Bounds on LiH₂³⁺ (isosceles triangle with apex angle 120°, R = 2.5 bohr) carried over from other molecules

Two electrons move in the continuum around fixed nuclei: H(1) and H(2) are each a distance R from Li, at an angle of 120°, where R = 2.5. In atomic units Ĥ = h₁ + h₂ + 1/r₁₂, with h = −∇²/2 − 1/r_H(1) − 3/r_Li − 1/r_H(2). Energies omit the nuclear repulsion, 2·3/2.5 + 1/4.33 ≈ 2.631. The point group is C2v, with H(1) at (0, 2.17, −0.75), Li at (0, 0, 0.50) and H(2) at (0, −2.17, −0.75). How well do certified results for other charges and sizes bound the energy E of its lowest singlet and triplet, with no new integral?

Bounds are rounded outwards (lower ones down, upper ones up), with L/κ and its weighted sum rounded down. Percentages come from the printed numbers.

Let another molecule have the certified lower bound L, and fit on some of these centres when enlarged κ times. Scaling gives κT − ΣZ/r + 1/r₁₂ ≥ L/κ with its charges Z, where T is the kinetic energy. Averaging over equivalent placings shares those charges out. From a library of solved molecules of comparable charge and size, a linear program picks some, with weights w that use no more repulsion than Ĥ has (Σw ≤ 1), and leave a share t = 1 − Σwκ ≥ 0 of T. If charges totalling z are missing once w is rounded down, they and tT are bounded like a hydrogenic atom, which costs z²/t for singlets and 5z²/(8t) for triplets. Then E is at least Σ wL/κ less that cost. Each row names a molecule, its charges and the centres that it is put on, and κ is the first two centres' distance here over that in the molecule (rounded up if irrational). The linear program is run with molecules of up to two and then three centres, and a run is left out if it closes under a tenth of the remaining gap to the direct upper bound below.

singlets of diatomics | L | κ | Z at H(1) | Z at Li | L/κ | w
LiHe³⁺ (3, 2) on Li, H(1) | −8.896 | 2.5/2.5 = 1 | 1 | 3 | −8.896 | 1
weighted sum |  | 1 | 1 | 3 | −8.8960 | 1

No charge is missing, so E ≥ −8.8960. From above, the library's best singlet trial function for this shape, that of BeH₂⁴⁺ (1, 4, 1) on H(1), Li, H(2), with κ = 1.25, has T ≤ 13.650, 1/r₁₂ ≤ 2.190 and Σ1/r ≥ 1.001 at H(1)/H(2) and 7.373 at Li, so E ≤ 13.650/1.25² + (2.190 − 2·1.001 − 3·7.373)/1.25 ≤ −8.808.

triplets of diatomics | L | κ | Z at H(1) | Z at Li | L/κ | w
LiHe³⁺ (3, 2) on Li, H(1) | −8.111 | 2.5/2.5 = 1 | 1 | 3 | −8.111 | 1
weighted sum |  | 1 | 1 | 3 | −8.1110 | 1

No charge is missing, so E ≥ −8.1110.

triplets of up to three centres | L | κ | Z at H(1) | Z at Li | L/κ | w
BeH₂⁴⁺ (1, 4, 1) on H(1), Li, H(2) | −11.473 | 2.5/2 = 1.25 | 1 | 4 | −9.179 | 0.6
LiHe₂⁵⁺ (2, 3, 2) on H(1), Li, H(2) | −10.146 | 2.5/2 = 1.25 | 2 | 3 | −8.117 | 0.2
weighted sum |  | 1 | 1 | 3 | −7.1308 | 0.8

No charge is missing, so E ≥ −7.1308. From above, the library's best triplet trial function for this shape, that of BeH₂⁴⁺ (1, 4, 1) on H(1), Li, H(2), with κ = 1.25, has T ≤ 9.378, 1/r₁₂ ≤ 0.677 and Σ1/r ≥ 1.183 at H(1)/H(2) and 4.790 at Li, so E ≤ 9.378/1.25² + (0.677 − 2·1.183 − 3·4.790)/1.25 ≤ −6.845.

Solving this system directly shows the losses. In brackets is each bound's distance from the direct upper bound, relative to the ionization energy (the ion's ground energy, from a separate trial function, less this level's upper bound: −5.301 + 8.883 = 3.582 for ¹A₁, −5.301 + 6.894 = 1.593 for ³A₁):

spin | direct enclosure | direct, without electron repulsion | carried lower bounds | carried upper bound
singlet | [−8.88304015, −8.88303361] | −10.624 (49%) | −8.8960 (0.36%) | −8.808 (2.1%)
triplet | [−6.894303, −6.894195] | −7.436 (34%) | −8.1110 (76%), −7.1308 (15%) | −6.845 (3.1%)

The carried bounds alone put the triplet at least 1.6772 above the singlet.